The critical coupling of a confined well on the line

(a) A particle on the line is kept in |x| < 1, with ∂ψ/∂n = −ψ at |x| = 1. It has H = p² − λv, with ħ = 1 and v = 2 − |x|. Enclose the coupling λ₁ above which it has a negative level among odd states.
(b) As in (a), with v = 2 − |x|³.
(c) As in (a), with v = 2 − x⁴.

Bounds are rounded outwards (lower ones down, upper ones up), and β is rounded up. Gaps and percentages come from the rounded numbers as printed.

(a) Writing ψ = xf(|x|) makes f a radial function in 3 dimensions, with ∇²f = f″ + 2f′/x and weight x². Below, x stands for |x|. The wall sets f′(1) = −2f(1). Let G invert f ↦ −∇²f; here Gxⁿ = ((n + 4)/2 − xⁿ⁺²)/((n + 2)(n + 3)). Then 1/λ₁ is the top eigenvalue of the positive Birman–Schwinger operator K = Gv. The trace of K is (Gv)(0) = 2/3 − 5/24 = 11/24, so λ₁ ≥ 24/11 > 2.181.

For f > 0 and g = Kf, −∇²g = vf, so Barta's inequality and the Rayleigh quotient of g give inf f/g ≤ λ₁ ≤ ∫vfg/∫vg². Integrals use ∫xⁿ = 1/(n + 3) with the weight.

With f = 1, vf = 2 − x and g = (1/24)h, where h = 11 − 8x² + 2x³.
  (11 − 8x² + 2x³)(f/g − 13/6) = 1/6 + 52x²/3 − 13x³/3 = x²(52/3 − 13x/3) + 1/6 ≥ 0
  ∫vfh = 22/3 − 11/4 − 16/5 + 2 − 2/7 = 1301/420
  ∫vh² = 242/3 − 121/4 − 352/5 + 44 + 12 − 16 + 40/9 − 2/5 = 4331/180
So λ₁ ≥ 13/6 > 2.166 and λ₁ ≤ 24·(1301/420)/(4331/180) = 93672/30317 < 3.090.

By the trace, K's other eigenvalues are at most 11/24 − 30317/93672 ≤ 0.14 = β. This f has ∫vf² = 2/3 − 1/4 = 5/12, and Temple's inequality for K gives λ₁ ≥ (∫vfg − β∫vf²)/(∫vg² − β∫vfg) = (1301/10080 − 0.14·(5/12))/(4331/103680 − 0.14·(1301/10080)) > 2.984.

So 2.984 ≤ λ₁ ≤ 3.090, a gap of 3.5% of λ₁ itself. Numerically (uncertified) λ₁ ≈ 3.0641. On the same scale the lower bounds 2.181, 2.166 and 2.984 miss it by 29%, 29% and 2.6%, and the upper by 0.85%.

(b) The trace of K is (Gv)(0) = 2/3 − 7/60 = 11/20, so λ₁ ≥ 20/11 > 1.818.

With f = 1, vf = 2 − x³ and g = (1/60)h, where h = 33 − 20x² + 2x⁵.
  (33 − 20x² + 2x⁵)(f/g − 9/5) = 3/5 + 36x² − 18x⁵/5 = x³(1 − x)(18/5 + 18x/5) + x²(36 − 18x/5) + 3/5 ≥ 0
  ∫vfh = 22 − 8 − 11/2 + 3 − 2/11 = 249/22
  ∫vh² = 726 − 528 − 363/2 + 800/7 + 198 − 56 − 12 + 88/13 − 1/4 = 97299/364
So λ₁ ≥ 9/5 = 1.8 and λ₁ ≤ 60·(249/22)/(97299/364) < 2.541.

By the trace, K's other eigenvalues are at most 11/20 − 118921/302120 ≤ 0.16 = β. This f has ∫vf² = 2/3 − 1/6 = 1/2, and Temple's inequality for K gives λ₁ ≥ (∫vfg − β∫vf²)/(∫vg² − β∫vfg) = (83/440 − 0.16·(1/2))/(10811/145600 − 0.16·(83/440)) > 2.465.

So 2.465 ≤ λ₁ ≤ 2.541, a gap of 3.0% of λ₁ itself. Numerically (uncertified) λ₁ ≈ 2.5214. On the same scale the lower bounds 1.818, 1.800 and 2.465 miss it by 28%, 29% and 2.2%, and the upper by 0.78%.

(c) The trace of K is (Gv)(0) = 2/3 − 2/21 = 4/7, so λ₁ ≥ 7/4 = 1.75.

With f = 1, vf = 2 − x⁴ and g = (1/42)h, where h = 24 − 14x² + x⁶.
  (24 − 14x² + x⁶)(f/g − 7/4) = 49x²/2 − 7x⁶/4 = x²(1 − x²)(7/4 + 7x²/4) + 91x²/4 ≥ 0
  ∫vfh = 16 − 28/5 − 24/7 + 16/9 − 1/13 = 35513/4095
  ∫vh² = 384 − 1344/5 − 184/7 + 256/3 − 252/11 − 48/13 + 2 − 1/19 = 42676807/285285
So λ₁ ≥ 7/4 = 1.75 and λ₁ ≤ 42·(35513/4095)/(42676807/285285) < 2.435.

By the trace, K's other eigenvalues are at most 4/7 − 42676807/103911038 ≤ 0.17 = β. This f has ∫vf² = 2/3 − 1/7 = 11/21, and Temple's inequality for K gives λ₁ ≥ (∫vfg − β∫vf²)/(∫vg² − β∫vfg) = (35513/171990 − 0.17·(11/21))/(42676807/503242740 − 0.17·(35513/171990)) > 2.362.

So 2.362 ≤ λ₁ ≤ 2.435, a gap of 3.0% of λ₁ itself. Numerically (uncertified) λ₁ ≈ 2.4175. On the same scale the lower bounds 1.750, 1.750 and 2.362 miss it by 28%, 28% and 2.3%, and the upper by 0.72%.